Bosons with attraction between neighbours on the sawtooth chain at filling 1

Each site of the infinite sawtooth chain (a base chain of A sites, with a tip B joined to both ends of each base bond) holds any number of bosons, n = b†b. An A site (1/2 of all) has 2 tip bonds and 2 base bonds, and a B site has 2 tip bonds.
H = −Σ_tip K_ij − ½ Σ_base K_ij − Σ_tip n_i n_j − ½ Σ_base n_i n_j + Σ u_i, with K_ij = b_i†b_j + h.c. and u = 8n(n − 1).
Bound e, the lowest energy per site at mean density ⟨n⟩ = 1.

Bounds and percentage ranges are rounded outwards (lower ends down, upper ends up). Gaps and other percentages come from the printed numbers.

Anderson's bound writes H as a sum of overlapping cluster Hamiltonians h, each at least its lowest level. A chemical potential handles the density: replacing u by v = u − 7n shifts e by −7. Each h conserves N = Σ n, so small N can be diagonalized (levels at or near the minimum are rounded down, to certified floors). For the tail of large N, h is bounded by a sum of one-site floors, since ±K_ij ≤ n_i + n_j, and 2n_i n_j ≤ n_i² + n_j².
A tip bond, from A to B, has h = −K₁₂ − n₁n₂ + (1/3)v₁ + ½v₂. On |0, 2⟩, |1, 1⟩, |2, 0⟩ it is [1, −√2, 0; −√2, −41/6, −√2; 0, −√2, 2/3]. For N = 0…3 the lowest levels are 0, −4.0744, −7.32391, −6.3999. For whole n the floor is (13/6)n² − 6n ≥ 2n − 22/3 on A and 3.5n² − 8.5n ≥ 2n − 7 on B, so h ≥ 2N − 43/3, which is at least −6.33334 from N = 4 on.
A base bond has h = −½K₁₂ − ½n₁n₂ + (1/6)(v₁ + v₂). On |1, 1⟩, |2, 0⟩ (symmetrized) it is [−17/6, −1; −1, 1/3]. For N = 0…4 the lowest levels are 0, −1.6667, −3.12269, −2.9342, −2.1089. For whole n the floor is (13/12)n² − 3n ≥ 2n − 17/3 on each end, so h ≥ 2N − 34/3, which is at least −1.33334 from N = 5 on.
So e ≥ 7 − 7.32391 + 1/2 × (−3.12269) ≥ −1.8853.

For the star of bonds around an A site, let h be 0.86u − 4.74n at the centre, plus the mean of 0.37u − 1.19n − 1.24K − 1.32n n_centre over its 2 tip neighbours, plus the mean of 0.05u − 0.08n − 0.5K − 0.5n n_centre over its 2 base neighbours. For N = 0…8 the lowest levels are 0, −4.9423, −6.4121, −7.6331, −7.9903, −8.28744, −8.2825, −8.1751, −7.8211, and none is below −7.3363 from there to N = 19. For whole n the floor is 5.97n² − 13.36n ≥ 0.6n − 7.99 on the centre, 1.15n² − 2.695n ≥ 0.6n − 2.145 on each of 2 tips and 0.075n² − 0.49n ≥ 0.6n − 3.955 on each of 2 tips, so h ≥ 0.6N − 20.19, which is at least −8.19 from N = 20 on.
For the star of bonds around a B site, let h be 0.63u − 3.96n at the centre, plus the mean of 0.09u − 0.33n − 0.76K − 0.68n n_centre over its 2 tip neighbours. For N = 0…6 the lowest levels are 0, −4.0346, −4.6731, −5.19251, −5.1781, −4.9694, −4.32, and none is below −3.4269 from there to N = 10. For whole n the floor is 4.7n² − 9.76n ≥ 1.2n − 6.26 on the centre and 0.19n² − 0.905n ≥ 1.2n − 5.79 on each of 2 tips, so h ≥ 1.2N − 17.84, which is at least −4.64 from N = 11 on.
The stars add up to H with u replaced by u − 5.15n, so e ≥ 5.15 + 1/2 × (−8.28744) + 1/2 × (−5.19251) ≥ −1.5900.

Trial states bound e from above. The best Gutzwiller product of one-site states that was found has n = 1. On-site energy 0, neighbours' interaction −1.25 and hopping 0 give e ≤ −1.2500. Products of clusters of 2 sites, holding 1/2 of the tip bonds, give −1.3664. A pair gas starts from n = 1 everywhere, with energy −1.25. Exciting a bond to (|2, 0⟩ + |0, 2⟩)/√2 costs Δ = 17 and 33/2, with matrix element τ = 2 and 1 on tip and base bonds. Let ψ be the square root of a distribution that excites disjoint bonds with weight y² each, y = 0.11 and 0.057. As ψ ≥ 0 and no off-diagonal element of H is positive, other hops can be dropped, and a bond that is excited with probability w adds at most w(Δ − 2τ/y). The monomer–dimer recursion gives w ≥ 0.011606 and 0.0030700. With 1 and 1/2 bonds per site that adds at most −0.2532, so e ≤ −1.5032. Matrix-product states of bond dimension 2, 4, 8 and 12 give −1.4167, −1.5488, −1.5488 and −1.5489.

In the table, a cluster's bonds first have equal weights within a class, each with its share of its ends. Then each u, n, K_ij and n_i n_j gets its own weight. The chemical potential is optimized for every entry. Sectors up to the listed N (lower for a row's smaller clusters) are certified one by one, on symmetric states, which hold the lowest level by Perron–Frobenius. A double star is a bond and every bond that touches it. A star's rim is the bonds among its tips. 'With all neighbours' adds every adjacent site, and all bonds among them. An asterisk means that the tail's floor is reached, so a higher N could do better. Gaps from the reweighted bounds to −1.5489 are relative to T = 0.631, the size of the hopping energy in the matrix-product state.
clusters | sites | N ≤ | states in the largest sector | e ≥ (equal) | e ≥ (reweighted) | gap | seconds
bonds | 2, 2 | 24 | 25 | −1.8851 | −1.8825 | 53% | 0.2
triangles | 3 | 8 | 25 | −1.6782 | −1.6782 | 20% | 0.05
stars | 5, 3 | 19 | 2640 | −1.6397 | −1.5899* | 6.5% | 2
stars with their rims | 5, 3 | 16 | 2445 | −1.6306 | −1.5675* | 2.9% | 2
double stars | 5, 7 | 21 | 148148 | −1.5991 | −1.5544* | 0.87% | 300
triangles with all neighbours | 7 | 21 | 148148 | −1.5873 | −1.5530* | 0.65% | 170
bonds with all neighbours | 5, 7 | 21 | 148148 | −1.5951 | −1.5533* | 0.70% | 200

For the triangles with all neighbours, leaving the weights of n, of u or of the bonds unoptimized gives −1.5619, −1.5808 or −1.5796. With all weights free, also making equivalent sites agree on every P(n) up to n = 4 gives −1.5528. Thus −1.5528 ≤ e ≤ −1.5489, and the Gutzwiller bound is too high by 47% to 48% of T.

With the hopping scaled by s, using reweighted stars with their rims:
s | e ≥ | Gutzwiller e ≤ | its largest |⟨b⟩|
1/4 | −1.2674 | −1.2500 | 0
1/2 | −1.3224 | −1.2500 | 0
3/4 | −1.4202 | −1.2500 | 0
5/4 | −1.7702 (limited by the tail) | −1.3040 | 0.51
3/2 | −2.0314 (limited by the tail) | −1.5065 | 0.69
2 | −2.7192 (limited by the tail) | −2.1651 | 0.83
As e is concave in s, the true hopping energy at s = 1 is at least (−1.7702 + 1.5489)/0.25 = −0.8852 and at most (−1.5489 + 1.4202)/0.25 = −0.5148.